Low levels of a Navarro–Frenk–White halo, bounded by tangent power laws

In the continuum in three dimensions, H = −½∇² + V(r) (ħ = 1, unit mass), with V(r) = −50 ln(1 + r)/r. A level (n,ℓ) has n radial nodes and angular momentum ℓ. Bound (0,0), (0,1), (0,3), (2,0), (1,2), (0,4), (2,1), (1,3) and (3,0), with errors relative to each level's binding energy.

Bounds are rounded outwards (lower ones down, upper ones up). Errors and gaps come from the printed numbers.

Here V′ = 50(ln(1 + r)/r − 1/(1 + r))/r is positive, and V″ = 50(2 + 3r)/(r²(1 + r)²) − 100 ln(1 + r)/r³. If V is a convex function of h(r), each tangent c + a h lies below V and bounds every level from below, by min–max. Concavity gives upper bounds. Any contact radius t is valid. The tables round the best t, and give the tangent's a and c, the level in the potential a h, and the bound that results. Errors are measured from the middle of the node count's intervals, in the last table.

For h = −1/r, rV″ + 2V′ = 50/(1 + r)² is positive, so V is convex in h. Then a = 50(ln(1 + t) − t/(1 + t)) and c = −50/(1 + t). The Coulomb levels give E ≥ c − 0.5a²/N², with N = n + ℓ + 1. This is best where t³V′ = 50t(ln(1 + t) − t/(1 + t)) equals N².
level | N | t | a | c | level of a h | lower | error
(0,0) | 1 | 0.4 | 2.538 | −35.71 | −3.22 | −39.0 | 5.1%
(0,1) | 2 | 0.69 | 5.822 | −29.59 | −4.24 | −33.9 | 3.7%
(0,3) | 4 | 1.25 | 12.769 | −22.222 | −5.095 | −27.32 | 2.3%
(2,0) | 3 | 0.97 | 9.282 | −25.38 | −4.79 | −30.2 | 16%
(1,2) | 4 | 1.25 | 12.77 | −22.22 | −5.10 | −27.4 | 7.6%
(0,4) | 5 | 1.54 | 16.293 | −19.685 | −5.309 | −25.00 | 2.0%
(2,1) | 4 | 1.25 | 12.77 | −22.22 | −5.10 | −27.4 | 13%
(1,3) | 5 | 1.54 | 16.29 | −19.69 | −5.31 | −25.0 | 6.2%
(3,0) | 4 | 1.25 | 12.77 | −22.22 | −5.10 | −27.4 | 19%

For h = r², rV″ − V′ = 50(3 + 4r)/(r(1 + r)²) − 150 ln(1 + r)/r² is negative, so V is concave in h. Then a = 25(ln(1 + t)/t − 1/(1 + t))/t² and c = 25/(1 + t) − 75 ln(1 + t)/t. The oscillator gives E ≤ c + M√(0.5a), with M = 4n + 2ℓ + 3. This is best where t³V′ = 50t(ln(1 + t) − t/(1 + t)) equals 0.25M².
level | M | t | a | c | level of a h | upper | error
(0,0) | 3 | 0.55 | 12.534 | −43.633 | 7.510 | −36.12 | 2.7%
(0,1) | 5 | 0.83 | 6.592 | −40.946 | 9.077 | −31.86 | 2.5%
(0,3) | 9 | 1.39 | 2.6968 | −36.552 | 10.451 | −26.10 | 2.3%
(2,0) | 11 | 1.68 | 1.893 | −34.68 | 10.70 | −23.9 | 8.5%
(1,2) | 11 | 1.68 | 1.893 | −34.68 | 10.70 | −23.9 | 6.2%
(0,4) | 11 | 1.68 | 1.89255 | −34.681 | 10.700 | −23.98 | 2.2%
(2,1) | 13 | 1.98 | 1.377 | −32.97 | 10.79 | −22.1 | 8.9%
(1,3) | 13 | 1.98 | 1.377 | −32.97 | 10.79 | −22.1 | 6.1%
(3,0) | 15 | 2.3 | 1.021 | −31.36 | 10.72 | −20.6 | 11%

For h = r, V″ = 50(2 + 3r)/(r²(1 + r)²) − 100 ln(1 + r)/r³ is negative, so V is concave in h. Then a = 50(ln(1 + t)/t − 1/(1 + t))/t and c = 50/(1 + t) − 100 ln(1 + t)/t. By scaling, E ≤ c + 0.5ε(2a)^(2/3), where ε is a node-count bound for −∇² + r.
level | ε | t | a | c | level of a h | upper | error
(0,0) | 2.3382 | 0.51 | 14.295 | −47.693 | 10.931 | −36.76 | 0.94%
(0,1) | 3.3613 | 0.79 | 11.286 | −45.765 | 13.423 | −32.34 | 1.1%
(0,3) | 5.051 | 1.36 | 7.6338 | −41.950 | 15.543 | −26.40 | 1.1%
(2,0) | 5.5206 | 1.54 | 6.8701 | −40.85 | 15.84 | −25.0 | 4.3%
(1,2) | 5.6298 | 1.58 | 6.7174 | −40.607 | 15.908 | −24.69 | 3.1%
(0,4) | 5.7945 | 1.64 | 6.4985 | −40.254 | 16.016 | −24.23 | 1.2%
(2,1) | 6.2077 | 1.82 | 5.907 | −39.23 | 16.10 | −23.1 | 4.7%
(1,3) | 6.3322 | 1.87 | 5.7586 | −38.959 | 16.147 | −22.81 | 3.1%
(3,0) | 6.7868 | 2.1 | 5.147 | −37.75 | 16.06 | −21.6 | 6.2%

A validated node count gives the true levels. They are shown with the gap between the best bounds above, the uncertified mean radius, and the local power 1 + rV″/V′ there:
level | E between | envelope gap | ⟨r⟩ | power
(0,0) | −37.108 and −37.107 | 6.0% | 0.523 | 0.53
(0,1) | −32.684 and −32.683 | 4.8% | 0.809 | 0.37
(0,3) | −26.707 and −26.706 | 3.4% | 1.37 | 0.17
(2,0) | −26.118 and −26.117 | 20% | 1.58 | 0.12
(1,2) | −25.476 and −25.475 | 11% | 1.61 | 0.11
(0,4) | −24.516 and −24.515 | 3.1% | 1.66 | 0.10
(2,1) | −24.252 and −24.251 | 18% | 1.86 | 0.06
(1,3) | −23.548 and −23.547 | 9.3% | 1.91 | 0.05
(3,0) | −23.03 and −23.02 | 25% | 2.12 | 0.01

Of the eight steps between these levels in order of energy, the envelopes prove (0,0) < (0,1) and (0,1) < (0,3). Convexity in −1/r itself (Baumgartner–Grosse–Martin) puts (1,2) above (0,3), (2,1) above (1,2), (1,3) above (0,4) and (3,0) above (2,1), in fact by 1.2, 1.2, 0.97 and 1.2. Concavity in r² puts (2,0) below (1,2), (1,2) below (0,4) and (2,1) below (1,3), in fact by 0.64, 0.96 and 0.70.